A moment hierarchy for spins 1/2 on a gyroelongated hexagonal bicupola

All 36 sites have spin s = 1/2. H = Σ J Sᵢ·Sⱼ over 84 bonds:
J = 1 on the path 1–2–…–24, the path 25–26–…–30, the path 31–32–…–36, 1–12, 1–13, 1–14, 1–25, 2–14, 2–15, 2–25, 3–15, 3–16, 3–26, 4–16, 4–17, 4–26, 5–17, 5–18, 5–27, 6–18, 6–19, 6–27, 7–19, 7–20, 7–28, 8–20, 8–21, 8–28, 9–21, 9–22, 9–29, 10–22, 10–23, 10–29, 11–23, 11–24, 11–30, 12–24, 12–30, 13–24, 13–31, 14–31, 15–32, 16–32, 17–33, 18–33, 19–34, 20–34, 21–35, 22–35, 23–36, 24–36, 25–30, 31–36
It has 6.9×10¹⁰ states and 12 site symmetries. Enclose its ground-state energy E₀.

Bounds are rounded outwards (lower ones down, upper ones up). Gaps and percentages come from the printed bounds.

Luttinger–Tisza. As a matrix, J + diag(μ) ⪰ 0 for μ = 2.93 on {1,3,5,7,9,11,14,16,18,20,22,24}, 1.83 on {2,4,6,8,10,12,13,15,17,19,21,23} and 3.53 on {25…36}. Then H + ½Σ μSᵢ² is a sum of squares, and E₀ ≥ −½Σ μ s(s+1) = −½(12×2.93×0.75 + 12×1.83×0.75 + 12×3.53×0.75) ≥ −37.305. With s² instead, unentangled states have ⟨H⟩ ≥ −12.435.

Or split H into solvable pieces and their symmetry images, and add up the minima. S(A) sums the spins on the sites A:
  0.5 S₁·S(2,12,13,14) ≥ −0.5×(1/2)×(2 + 1) = −0.75 [12 images]
  0.5 S₂₅·S(1,2,26,30) ≥ −0.5×(1/2)×(2 + 1) = −0.75 [12 images]
  0.25 S(1,2,25)² ≥ 0.25×(1/2)×(3/2) = 0.1875 [12 images]
  0.25 S(1,12,13)² ≥ 0.25×(1/2)×(3/2) = 0.1875 [12 images]
Pairs in several pieces get their full J: 2×0.5 = 1 on 1–2, 1–12, 1–13, 1–14, 1–25, 2–15, 2–25, 25–26 (and pairs equivalent by symmetry). Subtract the squares' s(s+1) terms, 18×0.75 = 13.5. So E₀ ≥ −12×0.75 − 12×0.75 + 12×0.1875 + 12×0.1875 − 13.5 = −27. Luttinger–Tisza's optimum would make 0.5 S₂₅·S(1,2,26,30) ≈ −1.32, below its minimum.

Singlets on 1–25, 2–14, 3–26, 4–16, 5–27, 6–18, 7–28, 8–20, 9–29, 10–22, 11–30, 12–24, 13–31, 15–32, 17–33, 19–34, 21–35, 23–36 give E₀ ≤ −18×0.75 = −13.5.

Matrix-product states of spin 0 keeping 10, 30, 100 and 300 multiplets (49 s) certify E₀ ≤ −18.898, −19.566, −19.805 and −19.835. From below, minimize ⟨H⟩ over moments that obey ⟨O†O⟩ ≥ 0 for O in a growing span of operators, and two commutator conditions that any ground state meets. Quadratics are Sᵢ·Sⱼ, Sᵢ×Sⱼ and the symmetric traceless tensors SᵢᵃSⱼᵇ. Gaps are relative to the best trial energy, −19.835:
  the identity and the 36 spins, which is Luttinger–Tisza with the best μ (63 moments, <0.1 s): E₀ ≥ −37.224, gap 88%
  + quadratics on the 84 bonds (915 moments, 2 s): E₀ ≥ −21.543, gap 8.6%
  + ⟨[H, Sᵢ·Sⱼ×Sₖ]⟩ = 0 on connected sites, where it needs no new moments (915 moments, 2 s): no gain at this precision
  + ⟨[O†, [H, O]]⟩ ≥ 0 on bonds (927 moments, 2 s): E₀ ≥ −21.398, gap 7.9%
So −0.5944 ≤ E₀/36 ≤ −0.5509. Entanglement gains at least −12.435 + 19.835 = 7.4, and the enclosure's width, 1.563, is 21% of that.

The quadratics gain 15.681 in reaching −21.543. That bound barely changes without Sᵢ·Sⱼ, falls to −23.894 (15% of the gain lost) without Sᵢ×Sⱼ and barely changes without the tensors.

Uncertified mean ⟨Sᵢ·Sⱼ⟩ in the last relaxation (trial state in brackets), for 108 of the 630 pairs:
  distance 1: −0.065 (0.064) on 12 pairs like 1–2, −0.383 (−0.450) on 12 pairs like 1–12, −0.242 (−0.356) on 12 pairs like 1–13, −0.266 (−0.177) on 6 pairs like 1–14, −0.260 (−0.259) on 12 pairs like 1–25, −0.051 (0.190) on 6 pairs like 2–15, −0.320 (−0.326) on 12 pairs like 2–25
  distance 2: −0.077 (−0.064) on 12 pairs like 1–3
  distance 3: −0.050 (−0.076) on 12 pairs like 1–4
  distance 4: 0.070 (0.071) on 12 pairs like 1–5
The pieces' gap of 36% arises as the trial state's unrounded correlations give 0.5 S₁·S(2,12,13,14) ≈ −0.46 against −0.75, 0.5 S₂₅·S(1,2,26,30) ≈ −0.63 against −0.75, 0.25 S(1,2,25)² ≈ 0.30 against 0.1875 and 0.25 S(1,12,13)² ≈ 0.25 against 0.1875.

With ⟨H⟩ at most the trial energy, quadratics and commutators certify that in any ground state ⟨Sᵢ·Sⱼ⟩, averaged over the 6 pairs like 2–15, is in [−0.618, 0.25], which leaves its sign open. Likewise S(S+1) ≤ 44.2, so the total spin is at most 6.